Two charged anyons with statistics parameter 1/2 in a trap, between two solvable couplings

Two anyons in a plane gain the phase exp(iπα), α = 1/2, on exchange, and their wavefunction vanishes at contact. They have H = ½(p₁² + p₂² + r₁² + r₂²) + V in oscillator units, with V = 1.75/r at distance r. E is the lowest level with relative angular momentum α and an unexcited centre of mass.

Bounds are rounded outwards (lower ones down, upper ones up), and λ's fraction of the way between the solvable couplings is rounded down. Relative errors come from the printed numbers.

Write the state as f(r) times the free r^(1/2) exp(−r²/4). On f, H = 5/2 + K + V, and means ⟨…⟩ have the weight r² exp(−r²/2). Here Krᵏ = k rᵏ − k(k + 1) rᵏ⁻². With V = λ/r and ε = E − 5/2, f = Σcₖrᵏ needs k(k + 1)cₖ = λcₖ₋₁ + (k − 2 − ε)cₖ₋₂, with c₀ = 1.

To end at degree 1 the series needs ε = 1, and then c₁ = (1/2)λ and c₂ = −1/6 + (1/12)λ². The largest zero of c₂, λ² = 2, λ ≈ 1.414214, gives the nodeless ground state f ≈ 1 + 0.7071r.

To end at degree 2 the series needs ε = 2, and then c₁ = (1/2)λ, c₂ = −1/3 + (1/12)λ² and c₃ = −(5/72)λ + (1/144)λ³. The largest zero of c₃, λ² = 10, λ ≈ 3.162278, gives likewise f ≈ 1 + 1.581r + 0.5000r².

ε(λ) is concave, being a minimum of linear functions, and λ = 1.75 lies at least 0.19209 of the way from 1.414214 to 3.162278, so ε ≥ 1 + 0.19209 ≥ 1.192. The two exact states, used as trial states, give the tangents 1 + 0.335786 × 0.632780 ≤ 1.2125 and 2 − 1.412278 × 0.522710 ≤ 1.2618, whose slopes are their means of 1/r. The chord can be rescaled. Give the first problem 0.82 of the relative kinetic energy and 0.759 of the trap, and the second the rest. They use 1.414214(0.82³ × 0.759)^¼ + 3.162278(0.18³ × 0.241)^¼ ≈ 1.7498 of λ, so ε ≥ (5/2)√(0.82 × 0.759) + (7/2)√(0.18 × 0.241) − 3/2 ≥ 1.2012.

At λ = 1.75 itself, take ε = 1.132, the best from a scan, and stop at degree 2, working with exact coefficients and rounding only for display:
f ≈ 1 + 0.875r + 0.066542r²
(K + V − 1.132)f ≈ 0.0009479r + 0.05776r².
Both are positive, so Barta gives ε ≥ 1.132.
With 1.532 and degree 1:
f ≈ 1 + 0.875r
(K + V − 1.532)f ≈ −0.0007500 − 0.4655r.
Their signs differ everywhere, so the mean energy is lower and ε ≤ 1.532.

⟨Krᵏ⟩ = 0 and ⟨r⟩ = μ = 2√(2/π) ≈ 1.595769 give ⟨r²⟩ = 3, ⟨r³⟩ = 4μ and ⟨r⁴⟩ = 15. So Barta's unrounded f has ⟨f²⟩ ≈ 7.2984, mean 1.132 + 0.0764436 and variance 0.001109. The series ends at degree 3 with one change of sign at λ ≈ 1.622, where the second level is therefore at least 3, and it rises with λ, so Temple subtracts 0.001109/(3 − 1.2084436).

Against the estimate ε ≈ 1.20785886 from 14 powers:
method | ε | relative error
chord | ≥ 1.192 | 1.3%
rescaled chord | ≥ 1.2012 | 0.55%
series of degree 2 | ≥ 1.132 | 6.3%
Temple | ≥ 1.207824 | 0.0029%
better tangent | ≤ 1.2125 | 0.38%
series of degree 1 | ≤ 1.532 | 27%
mean of Barta's f | ≤ 1.20845 | 0.049%
Hence 3.707824 ≤ E ≤ 3.70845.